Weighted cluster bounds for the attractive Hubbard model on the edge-centred cubic lattice at n = 1

Spin-½ electrons move on an infinite three-dimensional lattice with sites A, B, C and D in each cell. Each cell's bonds, with the far end's cell offset in brackets, are A–B, A–C, A–D, B–A(1,0,0), C–A(0,1,0), D–A(0,0,1). Coordination numbers are 6 for A, and 2 for B, C and D.

  H = −Σ_bonds t T_ij + Σ_sites (U/2) q_i²,

with T_ij = Σ_σ (c†_iσ c_jσ + h.c.) and q_i = n_i − 1. Here t = 1 and U = −1. There is n = 1 electron per site, and e is the ground-state energy per site. How well do clusters of 2 to 9 sites, and stars, bound e from below?

Bounds are rounded outwards (lower ones down, upper ones up), and levels are rounded down unless marked “about”. Unless stated otherwise, gaps and percentages come from the printed numbers.

Single bonds. Sharing each site's terms equally among its bonds writes H as a sum of two-site operators h.
  6 per cell (1 = A, 2 = B): h = −T_12 − (1/12) q_1² − 0.25 q_2². Its covalent and even ionic singlets form [[0, −2], [−2, −1/3]]. With N = 0 to 4 electrons the lowest levels are −1/3, −1/6 − (1/12)√145 ≥ −1.1702, −1/6 − (1/6)√145 ≥ −2.1736, −1/6 − (1/12)√145 ≥ −1.1702 and −1/3.
The minima add, so e ≥ 6 × (−2.1736)/4 = −3.2604.

Stars. Give each site its own terms and half of each of its bonds. Its neighbours then enter through a single orbital 2, with hopping ½√(Σt²).
  A: Σt² = 6 × 1², so h = −√1.5 T_12 − 0.5 q_1², with lowest levels −0.5, −1.5, −0.25 − 0.25√97 ≥ −2.7123, −1.5 and −0.5 for N = 0 to 4.
  B, C and D: Σt² = 2 × 1², so h = −√0.5 T_12 − 0.5 q_1², with lowest levels −0.5, −1, −0.25 − 0.25√33 ≥ −1.6862, −1 and −0.5 for N = 0 to 4.
So e ≥ [−2.7123 + 3 × (−1.6862)]/4 ≥ −1.9428.

Upper bounds come from trial states. Uncorrelated sites, filled at random so as to minimize just the on-site terms, have energy −0.5. A BCS state (on-site pair amplitudes up to 0.35) gives e ≤ −1.5298. Separate rods holding 5/6 of the bonds, in matrix-product states of bond dimension 50, give e ≤ −1.3313. A gap is the distance from a lower bound to −1.5298, relative to the energy −0.5 + 1.5298 = 1.0298 gained over the uncorrelated sites.

Anderson's clusters. Averaging a ground state over the lattice's symmetries keeps its energy and gives equivalent terms equal means. The equivalent sites are B ~ C ~ D. So if a cluster operator h has the same total coefficient, for each type of term, as one cell of H, then 4e = ⟨h⟩, which is at least the lowest level λ of h over all sectors of particle number and Sᶻ. Particle–hole symmetry makes a chemical potential unnecessary. A cluster's means refer to the lowest state of h, or to a mixture if there are several. The table gives the lower bound on e when each total is shared equally, and when the shares are optimized. Sites are named by position, so B100 is site B of cell (1,0,0).
row | sites | shape | bonds | largest sector | equal weights | optimized | gap | seconds
(a) | A000 B000 C000 | path | 2 | 9 | −2.4273 | −2.4273 | 87% | <0.1
(b) | A000 B000 A100 | path | 2 | 9 | −2.3975 | −2.3975 | 84% | <0.1
(c) | A000 B000 C000 D000 | star | 3 | 36 | −2.0716 | −2.0716 | 53% | <0.1
(d) | A000 B000 C000 A010 | path | 3 | 36 | −2.4997 | −2.3833 | 83% | <0.1
(e) | B010 C100 A110 B110 C110 | star | 4 | 100 | −1.8603 | −1.8603 | 32% | <0.1
(f) | A000 B000 C000 A010 A100 | path | 4 | 100 | −2.3179 | −2.2628 | 71% | 0.1
(g) | B011 C101 D110 A111 B111 C111 | star | 5 | 400 | −1.7157 | −1.7157 | 18% | 0.1
(h) | A000 B000 C000 D000 A001 A010 | tree | 5 | 400 | −2.3346 | −2.0343 | 49% | 0.5
(i) | B011 C101 D110 A111 B111 C111 D111 | star | 6 | 1225 | −1.6086 | −1.6086 | 7.7% | 0.4
(j) | A000 B000 C000 A010 B010 A100 C100 A110 | 8-ring | 8 | 4900 | −2.0915 | −2.0915 | 55% | 2
(k) | A011 B011 C101 D110 A111 B111 C111 D111 | tree | 7 | 4900 | −1.8086 | −1.5927 | 6.1% | 12
(l) | A011 B011 C101 D110 A111 B111 C111 D111 A211 | tree | 8 | 15876 | −1.9490 | −1.5894 | 5.8% | 50
With equal weights (d), (f), (h), (j), (k) and (l) each lose to some smaller cluster. Optimized, (k) with 8 sites beats every equal-weight row. At equal size, optimized (k) beats (j) despite having fewer bonds.

Number the sites as listed, from 1. Row (d) has bonds 12 13 34. Its optimized weights round to
  h = −1.12 T_12 − 3 T_13 − 1.88 T_34 − 0.48 q_1² − 0.02 q_4² − 0.2 q_2² − 1.3 q_3².
With 0, 1, 2, … electrons the lowest levels are about −2.00, −4.91, −8.49, −8.96, −9.533, −8.96, −8.49, −4.91, −2.00. The proved minimum gives e ≥ −9.5332/4 = −2.3833.

Row (f) has bonds 12 13 25 34. Its optimized weights round to
  h = −4(T_12 + T_13)/2 − 2(T_25 + T_34)/2 − 0.53 q_1² + 0.03(q_4² + q_5²)/2 − 1.5(q_2² + q_3²)/2.
The levels are about −2.00, −4.40, −7.23, −8.06, −9.051, −9.051, −9.051, −8.06, −7.23, −4.40, −2.00. The proved minimum gives e ≥ −9.0514/4 ≥ −2.2629. A separate certificate, not shown, has less rounded coefficients, and its own minimum over all particle numbers gives −2.2628.

Row (h) has bonds 12 13 14 36 45. Its optimized weights round to
  h = −1.81 T_12 − 3.92(T_13 + T_14)/2 − 0.27(T_36 + T_45)/2 − 0.67 q_1² + 0.17(q_5² + q_6²)/2 − 0.23 q_2² − 1.27(q_3² + q_4²)/2.
The levels are about −2.00, −4.73, −7.90, −8.02, −8.129, −8.137, −8.137, −8.137, −8.129, −8.02, −7.90, −4.73, −2.00. The proved minimum gives e ≥ −8.1375/4 ≥ −2.0344. A separate certificate with less rounded coefficients gives −2.0343.

Row (k) has bonds 12 25 35 45 56 57 58. In its certificate, h is the sum over rows of the coefficient times the average of the operators.
operators | equal share | mean at equal shares (uncertified) | optimized coefficient, rounded
T_ij, total −6:
  T_12 | 1/7 | 1.89 | −0.18
  T_25 | 1/7 | 0.59 | −1.3
  T_35, T_45, T_56, T_57, T_58 | 5/7 | 0.85 | −4.52
q_i² on A, total −0.5:
  q_1² | 1/2 | 0.57 | 0.09
  q_5² | 1/2 | 0.52 | −0.59
q_i² on B, C and D, total −1.5:
  q_2² | 1/6 | 0.56 | −1.5
  q_3², q_4², q_6², q_7², q_8² | 5/6 | 0.84 | 0
The levels are about −2.00, −3.97, −6.26, −6.372, −6.372, −6.372, −6.372, −6.372, −6.372, −6.372, −6.372, −6.372, −6.372, −6.372, −6.26, −3.97, −2.00. The proved minimum gives e ≥ −6.3716/4 = −1.5929. A separate certificate with less rounded coefficients gives −1.5927. Equal weights let ⟨T_12⟩ exceed ⟨T_25⟩ by 1.30, and the optimum brings both to about 0.81.

Reweighting (k) gains 0.2159, or 77% of its gap at equal weights. By the unrounded bounds of separate runs, reweighting only T_ij gives 83% of that gain and only q_i² gives 39%.

The gap 0.0629 of (k) splits among the terms of H by the difference of their uncertified means:
term | coefficient per site | mean in the bound | in the best trial state | part of the gap
T_ij | −1.5 | 0.8106 | 0.7924 | 0.027
q_i² on A | −0.125 | 0.5349 | 0.5039 | 0.004
q_i² on B, C and D | −0.375 | 0.8264 | 0.7423 | 0.032

Result: −1.5894 ≤ e ≤ −1.5298, a gap of 5.8%. The lower bound comes from row (l), by a separate certificate that is not shown.